An image state above a dielectric film

A film of thickness d = 10 and permittivity 11/9 lies on a substrate of permittivity 11/3, so v = 0.025/z + 0.12375Σ (−0.05)ⁿ⁻¹/(z + 10n) over n ≥ 1. In atomic units H = −½ d²/dz² + V on the continuum z > 0, with a hard wall at 0 and V = −v. Enclose E, the third level.

Bounds are rounded outwards (lower ones down, upper ones up), and coefficients so as to raise the parabola. Gaps and percentages come from the printed numbers.

Near 0, v ≈ 0.025/z + 0.01208, and far out v ≈ (1/7)/z − (55/49)/z². Since V ≥ −(1/7)/z, the Coulomb level with two nodes, n = 3, gives E ≥ −(1/7)²/(2·3²) = −1/882. V is concave in z², so it lies below the parabola −0.000929 + 0.000000006258z² that touches at z = 220. Its frequency is ω = √0.000000012516, so E ≤ −0.000929 + 5.5ω ≤ −0.000313.

Some values, each from the unrounded v:
z | z·v | V | parabola
4 | 0.0594 | −0.0148 | −9.29e-4
10 | 0.0849 | −0.00849 | −9.28e-4
30 | 0.114 | −0.00381 | −9.23e-4
70 | 0.129 | −0.00184 | −8.98e-4
100 | 0.133 | −0.00133 | −8.66e-4
200 | 0.137 | −6.87e-4 | −6.79e-4
300 | 0.139 | −4.64e-4 | −3.66e-4
700 | 0.141 | −2.02e-4 | 0.00214

Temple's E ≥ ⟨H⟩ − variance/(ρ − ⟨H⟩) needs a floor ρ under all but three levels. Counting nodes in a staircase below V gives ρ = −0.000475.

Lehmann's and Ritz's bounds from z (1 + (α − 0.025)z)exp(−αz), with a geometric sequence of α chosen afresh in each row. The moments (uncertified) are Ritz's, and the variance is that of the mixture with the highest Temple bound. Gaps are relative to the binding at the best upper bound.
functions | first α | ratio | ⟨z⟩ | ⟨v⟩ | variance | lower | upper | gap/binding | seconds, given the α
3 | 0.033 | 1.3 | 129 | 0.00144 | 2.7e-9 | −0.0007594 | −0.0007494 | 0.013 | 0.02
4 | 0.03 | 1.3 | 137 | 0.00133 | 9.6e-10 | −0.0007551 | −0.0007515 | 0.0048 | 0.02
5 | 0.03 | 1.3 | 137 | 0.00133 | 5.9e-10 | −0.0007527 | −0.0007516 | 0.0015 | 0.03
7 | 0.03 | 1.2 | 135 | 0.00134 | 1.3e-10 | −0.00075212 | −0.00075200 | 1.6e-4 | 0.02
10 | 0.03 | 1.2 | 135 | 0.00134 | 3.1e-13 | −0.00075200833 | −0.00075200786 | 6.2e-7 | 0.04

So −0.00075200833 ≤ E ≤ −0.00075200786. Half of the variance comes from z < 35 with three functions, and from z < 270 with 10. Relative to the binding energy, the earlier lower bound falls short of the best upper one by 51% (Coulomb). The state is bound by about 20.5 meV, 7.1 nm above the wall on average.

Varying d:
d | parabola | lower | upper
3.5 | −0.000328 | −0.00090659 | −0.00090658
7 | −0.00032 | −0.00080893 | −0.00080889
10 | −0.000313 | −0.00075201 | −0.00075200
14 | −0.000306 | −0.00069529 | −0.00069527
28 | −0.000282 | −0.00057342 | −0.00057341